A nuclear rotor with a frozen quasiparticle at spin 33/2: bounds from sums of squares

A rigid core with rotational constants a_k = 5, 3, 2 carries a fixed angular momentum j = (0, 0, 11/2). Its energy is Σ a_k (S_k − j_k)², less the constant 60.5. On the 34 states of S = 33/2, with [S_x, S_y] = iS_z,
H = 5 S_x² + 3 S_y² + 2 S_z² − 22 S_z.
Bound the lowest eigenvalue E.

Bounds are rounded outwards (lower ones down, upper ones up). Gaps and percentages come from the printed numbers, unless stated otherwise.

A coherent state along the unit vector n has ⟨S_x²⟩ = 264 n_x² + 8.25, so ⟨H⟩ = 1320 n_x² + 792 n_y² + 528 n_z² − 363 n_z + 82.5. At n = (0, 0, 1), E ≤ 247.50. At the unrounded minimum the curvatures of ⟨H⟩/S are 54.00 and 118.0, so harmonic fluctuations would lower its 247.500 by (√118.0 − √54.00)²/4, to 244.412 (uncertified). With m the projection on the unrounded best n, the states m = 31/2 and 29/2 lie 86.0 and 168 above m = 33/2, and |⟨33/2|H|29/2⟩| ≈ 23.0. Mixing m ≥ 29/2 gives E ≤ 244.414, m ≥ 25/2 gives E ≤ 244.254 and m ≥ 17/2 gives E ≤ 244.246.

Berezin–Lieb. H is an integral over coherent-state projectors, which resolve the identity, of a function found by S_x → 17.5 n_x and S_x² → 17.5·18 n_x² − 8.75. So E is at least that function's minimum on the sphere. The function is 1575 n_x² + 945 n_y² + 630 n_z² − 385 n_z − 87.5. Adding −437.85 (n² − 1) and completing squares, E ≥ −87.5 + 437.85 − 192.5²/192.15 ≥ 157.49.

Real squares. Adding −1.35 times the Casimir S_x² + S_y² + S_z² = 288.75 gives H − 389.8125 = 3.65 S_x² + 1.65 S_y² + 0.65 S_z² − 22 S_z. Completing each square, E ≥ 389.8125 − 11²/0.65 ≥ 203.65. Equality would need the sharp values S_x = 0, S_y = 0 and S_z ≈ 16.9, against ΔS_x ΔS_y ≥ |⟨S_z⟩|/2 ≈ 8.45.

Complex squares are positive too, and bring in the commutators:
A = 3.5954 S_x + 2.395 iS_y, A†A = 12.92690116 S_x² + 5.736025 S_y² − 8.610983 S_z,
B = 0.5954 S_z − 9.8025, B†B = 0.35450116 S_z² − 11.672817 S_z + 96.08900625.
With −1.4046 times the Casimir,
H − 405.57825 = 3.5954 S_x² + 1.5954 S_y² + 0.5954 S_z² − 22 S_z = A†A/3.5954 + B†B/0.5954 + r S_y² − 9.8025²/0.5954,
where r = 1.5954 − 2.395²/3.5954 ≈ 2.1×10⁻⁵ > 0. So E ≥ 405.57825 − 9.8025²/0.5954 ≥ 244.192.

Diagonalization gives E ≤ 244.24555, which is about 3.25 below the best coherent state's 247.500. Gaps are shares of that 3.25. The ground state's unrounded moments give ⟨A†A/3.5954⟩ ≈ 0.0010, ⟨B†B/0.5954⟩ ≈ 0.052 and ⟨r S_y²⟩ ≈ 0.00026. The harmonic estimate is too high by 5.1%. The best sums of squares of polynomials of degree d in the spin give these bounds, beside the (uncertified) moments of their dual solutions. Each row has its own certificate, which isn't printed, so d = 1 can beat the rounded squares above.
d | operators | E ≥ | gap | ⟨S_x²⟩ | ⟨S_y²⟩ | ⟨S_z²⟩ | ⟨S_z⟩ | time
1 | 4 | 244.19288 | 1.6% | 5.48 | 12.35 | 270.91 | 16.46 | 30 ms
2 | 9 | 244.24553 | 0.00062% | 5.52 | 12.27 | 270.96 | 16.46 | 90 ms
exact | – | 244.24554 | – | 5.52 | 12.27 | 270.96 | 16.46 | –

For other spins, with the linear terms multiplied by S/16.5, the energy, that scale and each method's gap are below. The row S = 33/2 uses the figures above, and the others unrounded ones.
S | E ≤ | scale | Berezin–Lieb | real squares | d = 1 | d = 2
4 | 25.84 | 0.829 | 2715% | 1169% | 5.5% | 0.024%
8 | 73.07 | 1.60 | 2687% | 1221% | 3.1% | ≤0.01%
33/2 | 244.25 | 3.25 | 2669% | 1249% | 1.6% | 0.00062%
33 | 851.54 | 6.46 | 2654% | 1259% | 0.83% | ≤0.01%
66 | 3155.12 | 12.9 | 2647% | 1265% | 0.42% | ≤0.01%